Hydrogen in a lens-shaped cavity and an electric field

Hard paraboloids keep an electron to r + z < 3 and r − z < 4, with H = −½∇² − 1/r − 0.2z, in atomic units. Enclose E, the lowest level with L_z = 2, in the 3D continuum.

Bounds are rounded outwards (lower ones down, upper ones up), as are the least and greatest ratios before they are added. Gaps come from the printed numbers.

The cavity runs from z = −2 to 1.5, so the free atom gives E ≥ −1/18 − 0.3.

With ξ = r + z, η = r − z and ψ = (x + iy)² f(ξ)g(η), r(H − ε)ψ/ψ = α(ξ) + β(η) − 1, where
  αf = −ξf″ − 3f′ + (−0.05ξ² − ½εξ)f,
  βg = −ηg″ − 3g′ + (0.05η² − ½εη)g.
For positive f and g that vanish at the wall, min α + min β ≥ 1 proves E ≥ ε, and max α + max β ≤ 1 proves E ≤ ε, since (H − ε)ψ/ψ then has one sign (Barta). Put ξ = 3t in f and η = 4t in g, with derivatives in t from now on. When a quotient's numerator and denominator are expanded in t^j(1 − t)^(n − j), it is a weighted mean of the ratios of their coefficients.

At ε = 1.86:
  3αf = −t f″ − 3f′ − (8.37t + 1.35t²)f, and a finite α needs f″(1) = −3f′(1),
  f = (1 − t)(22 + 3t − 16t² + t³ + 2t⁴) = 22 − 19t − 19t² + 17t³ + t⁴ − 2t⁵,
  α = (57 + 24.86t − 100.81t² + 59.87t³ + 13.23t⁴ − 18.09t⁵ − 2.7t⁶)/[3(22 + 3t − 16t² + t³ + 2t⁴)],
  with ratios 57/66 ≈ 0.864, 366.86/405 ≈ 0.906, 878.49/987 ≈ 0.890, 1045.23/1221 ≈ 0.856, 691.58/807 ≈ 0.857, 251.04/270 ≈ 0.930, 33.36/36 ≈ 0.927.
  βg = −0.25t g″ − 0.75g′ − (3.72t − 0.8t²)g, and a finite β needs g″(1) = −3g′(1),
  g = (1 − t)(6 + 4t − 5t² − 6t³ + 7t⁴ − 2t⁵) = 6 − 2t − 9t² − t³ + 13t⁴ − 9t⁵ + 2t⁶,
  β = (1.5 − 2.82t + 13.17t² − 32.95t³ + 42.32t⁴ − 30.84t⁵ + 13.04t⁶ − 1.6t⁷)/(6 + 4t − 5t² − 6t³ + 7t⁴ − 2t⁵),
  with ratios 1.5/6 ≈ 0.250, 7.68/46 ≈ 0.167, 27.75/145 ≈ 0.191, 43.1/239 ≈ 0.180, 38.32/223 ≈ 0.172, 19.32/119 ≈ 0.162, 5.95/34 ≈ 0.175, 1.82/4 ≈ 0.455.
Since 0.85 + 0.16 > 1, E ≥ 1.86.

At ε = 2.1:
  αf = −(1/3)t f″ − f′ − (3.15t + 0.45t²)f,
  f = (1 − t)(3 + 3t − 6t² + 2t³) = 3 − 9t² + 8t³ − 2t⁴,
  α = (14.55t − 26.8t² + 17.55t³ − 3.6t⁴ − 0.9t⁵)/(3 + 3t − 6t² + 2t³),
  with ratios 0/3 ≈ 0.0000, 14.55/18 ≈ 0.8083, 31.4/36 ≈ 0.8722, 24.45/32 ≈ 0.7641, 9.3/13 ≈ 0.7154, 0.8/2 ≈ 0.4000.
  βg = −0.25t g″ − 0.75g′ − (4.2t − 0.8t²)g,
  g = (1 − t)(5 + 6t − 7t² − 2t³ + 2t⁴) = 5 + t − 13t² + 5t³ + 4t⁴ − 2t⁵,
  β = (−0.75 + 4.25t − 14.7t² + 16.7t³ + 2.8t⁴ − 10t⁵ + 1.6t⁶)/(5 + 6t − 7t² − 2t³ + 2t⁴),
  with ratios −0.75/5 ≈ −0.1500, −0.25/36 ≈ −0.0069, −4.7/98 ≈ −0.0480, −14.6/130 ≈ −0.1123, −4.05/89 ≈ −0.0455, 3.65/30 ≈ 0.1217, −0.1/4 ≈ −0.0250.
Since 0.873 + 0.122 < 1, E ≤ 2.1.

Polynomials fitted to flatten α and β do better, and are checked exactly. Numerical solutions guide the fits and each ε. The ranges are taken at ε ≈ E, and gaps are relative to the rise 1.96 above the free level. Degree 2 gave no enclosure.
degree | range of α | range of β | lower | upper | relative gap | seconds
3 | 0.68 | 0.94 | 1.7 | 3.3 | 0.82 | 0.1
4 | 0.088 | 0.12 | 1.83 | 1.98 | 0.077 | 0.1
6 | 0.0023 | 0.0021 | 1.9003 | 1.9032 | 0.0015 | 0.1
8 | 2.8e-5 | 4.0e-5 | 1.901732 | 1.901775 | 2.2e-5 | 0.2
11 | 4.0e-9 | 8.5e-8 | 1.901753772 | 1.901753828 | 2.9e-8 | 0.2
α and β approach the separation constants 0.8533 and 0.1467 (uncertified).

Varying the limit on r + z:
limit on r + z | lower | upper
2.1 | 2.866246 | 2.866247
2.7 | 2.157833 | 2.157834
3 | 1.901753 | 1.901754
4.2 | 1.216308 | 1.216309